Band bottom of a body-centred tetragonal array of antidots with space group I4₁/acd

A particle in the infinite continuum has H = −∇²/(4π²) + V. The cell is spanned by perpendicular vectors of lengths 1, 1 and 1.5, with the extra translation (1/2, 1/2, 1/2). With centres in fractional coordinates, V = 1.5 in cubes of side 0.3 (parallel to the axes) centred at (0.05, 0, 1/4), (0.05, 1/2, 3/4), (1/4, 0.2, 0), (1/4, 0.3, 1/2), (1/4, 0.7, 0), (1/4, 0.8, 1/2), (0.45, 0, 3/4) and (0.45, 1/2, 1/4); and V = 0 elsewhere. Bound its least energy E₀.

Bounds are rounded outwards (lower ones down, upper ones up), and each term in a sum's upper bound is rounded up. Percentage widths come from the printed numbers.

The cubes fill f = 16×0.3³/1.5 ≈ 0.2880 of the cell. So ⟨V⟩ ≈ 0.43200, its variance is σ² ≈ 0.46138, and 0 ≤ E₀ ≤ 0.4320. Wave vectors are listed in the reciprocal basis, so exp(2πi G·r) is periodic for integers G = (h, j, l) with h + j + l even, and |G|² = h² + j² + (4/9)l². The ground state is periodic, and every wave but the constant has kinetic energy t = |G|² ≥ 13/9. Temple's bound is ⟨V⟩ − σ²/(13/9 − ⟨V⟩) ≥ −0.024, no better than min V. Capping all those t at 13/9 lowers H to 13/9 + V minus 13/9 times the projector on the constant. So E is a lower bound if 13/9 + V − E is positive, with harmonic mean at least 13/9. At E = 0.2298 that mean is 1/(0.288/(13/9 + 1.2702) + 0.712/(13/9 − 0.2298)) ≈ 1.44452.

The Fourier coefficients are V(G) = V f F S, where F is the product of sin x/x at x = π × side × each Cartesian component of G, and S is the mean of exp(−2πi G·r) over the centres. Let w sum |V(G)|² over a set of equivalent G, so that by Parseval the w total σ². Among the first shells, it vanishes for (1, 0, 1), (0, 0, 2), (1, 1, 0), (1, 1, 2) and (1, 0, 3). Off the constant, H ≥ t, so by the Schur complement any E below 13/9 with Σ w/(t − E) ≤ ⟨V⟩ − E is a lower bound. Try E = 0.3549, with F and w calculated from unrounded values:

G | count | t | F | S | w | w/(t − 0.3549) ≤
(2, 0, 0) | 4 | 4 | 0.505 | −0.095 | 0.00173 | 0.00048
(2, 1, 1) | 16 | 49/9 | 0.405 | −0.294 | 0.04234 | 0.00832
(2, 0, 2) | 8 | 52/9 | 0.382 | −0.905 | 0.1781 | 0.03285

The remaining 0.2392, or 52% of σ², has t ≥ 64/9 and adds at most 0.03541. The total, 0.07706, is under ⟨V⟩ − E ≥ 0.07709, so E₀ ≥ 0.3549, which beats 0.2298.

Now keep all waves below t = Λ, and write [g] for a function's matrix in them. Schur's bound subtracts ([V²] − [V]²)/(Λ − E) from [V]. Capping the kinetic energy at Λ replaces [V] by [1/(Λ + V − E)]⁻¹ − Λ + E, since a positive g is at least [1/g]⁻¹. Either way, E is a lower bound if t plus that matrix has no eigenvalue below E.

waves | Λ | Ritz (upper) | Schur | capped | width/(⟨V⟩ − E₀) | time
1 | 13/9 | 0.44 | 0.09 | 0.22 | 476% | 4 ms
15 | 34/9 | 0.44 | 0.29 | 0.32 | 260% | 5 ms
59 | 64/9 | 0.396 | 0.363 | 0.366 | 65% | 12 ms
153 | 121/9 | 0.390 | 0.376 | 0.377 | 28% | 39 ms
379 | 229/9 | 0.3868 | 0.3817 | 0.3819 | 11% | 0.2 s
975 | 421/9 | 0.3858 | 0.3837 | 0.3837 | 4.5% | 2.2 s

So 0.3837 ≤ E₀ ≤ 0.3858. The table's percentages take ⟨V⟩ − E₀ as 0.0462. From 153 waves on, the width falls about as Λ^−1.5. The Ritz state has kinetic energy 0.042, and 23% of its weight in the cubes, which fill 29%.

Second-order perturbation theory has Σw/t ≈ 0.00043 + 0.00778 + 0.03083, plus at most 0.03364. Its energy, in [0.3593, 0.3930], isn't placed on either side of E₀ by these bounds.

At other strengths:

V scaled by | ⟨V⟩ | capped, one wave | E₀ from 379 waves
−1 | −0.4320 | −0.8183 | [−0.4916, −0.4858]
0.25 | 0.1080 | 0.0902 | [0.10465, 0.10498]
1 | 0.4320 | 0.2298 | [0.3819, 0.3868]
4 | 1.7280 | 0.3519 | [1.112, 1.169]